Ground-state bootstrap of a pair of quartic oscillators

On the whole of ℝ², with ħ = 1, H = ½(p_x² + p_y²) + V and
  V = 0.5(x⁴ + y⁴) + 2(x² − y²)².
Bound the ground energy E₀ on both sides.

Bounds, including derived ones, are rounded outwards (lower ones down, upper ones up). Widths, growth factors and percentages come from the printed numbers, and keep two significant digits.

Expanded, V = 2.5x⁴ − 4x²y² + 2.5y⁴. The ground state is invariant under y → −y, x → −x and (x, y) → (y, x). The partial derivatives of V are
  V_x = 10x³ − 8xy²
  V_y = −8x²y + 10y³
Stationarity, ⟨[H, O]⟩ = 0, gives
  O = xp_x: ⟨p_x²⟩ = 10⟨x⁴⟩ − 8⟨x²y²⟩
So E₀ = ⟨ε⟩, with ε = 7.5x⁴ − 12x²y² + 7.5y⁴.

Every state has ⟨O†O⟩ ≥ 0, and the ground state also has ⟨O†[H, O]⟩ ≥ 0, as O cannot lower its energy. For O = ∂_x + W, with a polynomial W, these are ⟨P⟩ ≥ 0 and ⟨N⟩ ≥ 0, where
  P = xV_x + W² − W_x, N = ½V_xx − 2WV_x + 0.5|∇W|², and likewise in the other variables.

From below:
  O = ∂_x + x: P₁ = 10x⁴ − 8x²y² + x² − 1
  O = ∂_y + y: P₂ = −8x²y² + 10y⁴ + y² − 1
  ε − 0.5P₁ − 0.5P₂ = 2.5x⁴ − 4x²y² + 2.5y⁴ − 0.5x² − 0.5y² + 1
This equals 0.7 + vᵀGv, where the positive pivots of G's Gaussian elimination show that it is a sum of squares:
  v = (y², x², 1), G = [2.5, −2, −0.25; −2, 2.5, −0.25; −0.25, −0.25, 0.3], pivots ≈ 2.5, 0.90, 0.050
Hence E₀ ≥ 0.7.

From above:
  O = ∂_x + 4.9x: N₃ = −98x⁴ + 78.4x²y² + 15x² − 4y² + 12.005
  O = ∂_y + 4.9y: N₄ = 78.4x²y² − 98y⁴ − 4x² + 15y² + 12.005
  −ε − 0.1N₃ − 0.1N₄ = 2.3x⁴ − 3.68x²y² + 2.3y⁴ − 1.1x² − 1.1y² − 2.401
This equals −3.8 + vᵀGv:
  v = (y², x², 1), G = [2.3, −1.84, −0.55; −1.84, 2.3, −0.55; −0.55, −0.55, 1.399], pivots ≈ 2.3, 0.83, 0.084
Hence E₀ ≤ 3.8.

From below:
  O = ∂_x + 1.33x + 1.25x³ − 1.09xy²: P₅ = 1.5625x⁶ − 2.725x⁴y² + 1.1881x²y⁴ + 13.325x⁴ − 10.8994x²y² − 1.9811x² + 1.09y² − 1.33
  O = ∂_x + 1.26x + 1.29x³ − 0.968xy²: N₆ = −25.8x⁶ + 40x⁴y² − 15.488x²y⁴ − 17.71155x⁴ + 18.287888x²y² + 0.468512y⁴ + 19.8762x² − 5.21968y² + 0.7938
  O = ∂_y + 1.33y − 1.09x²y + 1.25y³: P₇ = 1.1881x⁴y² − 2.725x²y⁴ + 1.5625y⁶ − 10.8994x²y² + 13.325y⁴ + 1.09x² − 1.9811y² − 1.33
  O = ∂_y + 1.26y − 0.968x²y + 1.29y³: N₈ = −15.488x⁴y² + 40x²y⁴ − 25.8y⁶ + 0.468512x⁴ + 18.287888x²y² − 17.71155y⁴ − 5.21968x² + 19.8762y² + 0.7938
  ε − 0.61P₅ − 0.037N₆ − 0.61P₇ − 0.037N₈ = 0.001475x⁶ + 0.030565x⁴y² + 0.030565x²y⁴ + 0.001475y⁶ + 0.009742406x⁴ − 0.056035712x²y² + 0.009742406y⁴ + 0.00127976x² + 0.00127976y² + 1.5638588
This equals 1.562 + Σ vᵀGv:
  v = (y², x², 1), G = [0.009742406, −0.009517856, 0.00063988; −0.009517856, 0.016502406, −0.00383512; 0.00063988, −0.00383512, 0.0018588], pivots ≈ 0.0097, 0.0072, 3.9×10⁻⁴
  v = (xy², x³, x), G = [0.039545, 0.0069825, −0.0185; 0.0069825, 0.001475, −0.00338; −0.0185, −0.00338, 0.00895], pivots ≈ 0.040, 2.4×10⁻⁴, 2.4×10⁻⁴
  v = (y³, x²y), G = [0.001475, −0.00449; −0.00449, 0.0166], pivots ≈ 0.0015, 0.0029
Hence E₀ ≥ 1.562.

Give weight 1 to x and y and weight 2 to each momentum. Both conditions, for all O up to a total weight, and stationarity, for products of two such O, form a semidefinite program in the moments. Its least and greatest ⟨H⟩ bound E₀, and its duals are checked exactly. The width between the bounds is relative to the zero-point energy, E₀ − min V ≈ 1.59.

constraints | free moments | lower | upper | width | seconds
⟨V⟩ with position moments only | 3 | 0 | none | — | 0.02
weight 2, without ⟨O†[H, O]⟩ ≥ 0 | 3 | 0.74 | none | — | 0.02
weight 2 (8 operators) | 3 | 0.74 | 3.71 | 1.9 | 0.05
weight 3 (16 operators) | 6 | 1.577 | 1.74 | 0.10 | 0.08
weight 4 (30 operators) | 10 | 1.58993 | 1.5952 | 0.0033 | 0.1
weight 5 (50 operators) | 15 | 1.5902625 | 1.590281 | 1.2×10⁻⁵ | 0.2
weight 6 (80 operators) | 21 | 1.59026501 | 1.59026525 | 1.5×10⁻⁷ | 0.4

Trial states give E₀ ≤ 1.609 (Hartree product) and E₀ ≤ 1.59026505 (44 oscillator states a variable). The bootstrap's upper bound passes the first at weight 4.

With constraints left out at weight 4, each bound's distance from the opposite end of the best interval, [1.59026501, 1.59026505], grows by the factor in brackets:

restriction | lower | upper
no product of two momenta | 1.5886 (×5.0) | 1.5954 (×1.0)
no O above weight 2 mixes variables | 1.570 (×60) | 1.70 (×22)
⟨O†O⟩ only without momenta | 1.02 (×1700) | 1.98 (×79)
⟨O†[H, O]⟩ ≥ 0 only to weight 3, stationarity kept | 1.577 (×40) | 1.74 (×30)
⟨O†O⟩ only to weight 3 | 1.578 (×37) | 1.659 (×14)

The same constraints bound other means. The further columns are uncertified.

mean of | certified at weight 4 | a loose optimum at weight 2, without ⟨O†[H, O]⟩ ≥ 0 | Hartree product state
x² | [0.2482, 0.2511] | 0.50 | 0.24
x²y² | [0.0727, 0.0744] | 0.25 | 0.059
x⁴ | [0.1644, 0.1656] | 0.25 | 0.15
p_x² | [1.0599, 1.0635] | 0.50 | 1.07

O = x − 0.13x³ + 0.16xy² has zero mean, ⟨O[H, O]⟩ ≤ 0.4567 and ⟨O²⟩ ≥ 0.2306, so E₁ − E₀ ≤ 1.981 (diagonalization gives 1.953). The variance of x is at least 0.248, so the dipole sum rule makes its polarizability at least 4 × 0.248² ≥ 0.246. A Gaussian with variances 0.22 and 0.22 gives E₀ ≤ 1.6688, above the best upper bound by 4.9% of the zero-point energy.